Gap of a frustration-free condensate with 4 modes

N bosons with annihilators a, b, c, d have the Hamiltonian H/N, where H = 2B₁†B₁ + B₂†B₂ + 2B₃†B₃ + B₄†B₄ + B₅†B₅ + 2B₆†B₆ and
B₁ = ab − 2ad
B₂ = ab − bc
B₃ = ab − bd
B₄ = 2ad − bc
B₅ = bd − 2cd
B₆ = cd − d²
Bound the least nonzero level Δ as N → ∞.

All bounds are rounded outwards (lower ones down, upper ones up). The percentage width comes from the printed bounds.

H is a sum of positive terms hᵢⱼ, one for each pair of particles. On monomials in the creation operators it acts by differentiation, and is an integer matrix. Two particles: H = [[5,−4,−1,−2,0,0], [−4,12,−2,0,0,0], [−1,−2,2,0,0,0], [−2,0,0,3,−2,0], [0,0,0,−2,6,−4], [0,0,0,0,−2,4]] on ab,ad,bc,bd,cd,d²; and H = 0 on any other pair. So a pair term has norm at most 14.046.

Upper bounds. A condensate φ on which every B vanishes has zero energy. Move one boson to an eigenvector of the weighted sum of ∇B∇Bᵀ/|φ|². That state is an eigenstate of H/N up to an error of order 1/√N, so each nonzero eigenvalue x is at least Δ. A search for condensates with low x gave these examples. By amplitudes a:b:c:d,
1:0:0:0 has [[0,0,0,0], [0,5,0,−4], [0,0,0,0], [0,−4,0,12]], x²(x² − 17x + 44) = 0, so Δ ≤ (17 − √113)/2 ≤ 3.185.
0:1:0:0 has [[5,0,−1,−2], [0,0,0,0], [−1,0,2,0], [−2,0,0,3]], x(x³ − 10x² + 26x − 19) = 0, so Δ ≤ 1.282.
0:0:1:0 has [[0,0,0,0], [0,2,0,0], [0,0,0,0], [0,0,0,6]], x²(x − 2)(x − 6) = 0, so Δ ≤ 2.
3:0:4:0 has [[0,0,0,0], [0,53,0,−60], [0,0,0,0], [0,−60,0,204]]/25, x²(625x² − 6425x + 7212) = 0, so Δ ≤ 1.283.
1:2:1:1 has [[16,−2,−8,−4], [−2,4,0,−6], [−8,0,14,−6], [−4,−6,−6,22]]/7, x(49x³ − 392x² + 936x − 584) = 0, so Δ ≤ 0.9707.

Lower bounds. H² sums products of pair terms that coincide (≥ 0), share one particle (T) or are disjoint (R ≥ 0). If T + tR ≥ κH for n particles and some fixed t, averaging over the n-subsets of N particles gives T + tR(n − 3)/(N − 3) ≥ κH(N − 2)/(n − 2). For large N the left side is at most H², so Δ ≥ κ/(n − 2).

Lower bounds on Δ as n grows. Knabe's version uses only the n-particle gap ε and the pair term's norm, and the other columns are κ/(n − 2):
n | largest matrix | gap ε of H ≥ | Knabe (ε − 14.046)/(n − 2) | t = 0 | t = 1 | t = 100 | seconds
3 | 15 | 1.909 | none | fails (≈ −5.2) | fails (≈ −5.2) | fails (≈ −5.2) | 0.02
4 | 29 | 2.527 | none | fails (≈ −3.0) | fails (≈ −2.6) | fails (≈ −1.7) | 0.02
5 | 49 | 3.175 | none | fails (≈ −2.1) | fails (≈ −1.7) | fails (≈ −0.67) | 0.02
7 | 111 | 4.543 | none | fails (≈ −1.3) | fails (≈ −0.87) | 0.240 | 0.07
10 | 274 | 6.587 | none | fails (≈ −0.84) | fails (≈ −0.34) | 0.698 | 0.3

So 0.698 ≤ Δ ≤ 0.9707, a width of 28% of the upper bound. A worst state (uncertified) at n = 10, t = 100 has mean composition 24:18:56:2%, against 14.3:57.1:14.3:14.3% for the best condensate above.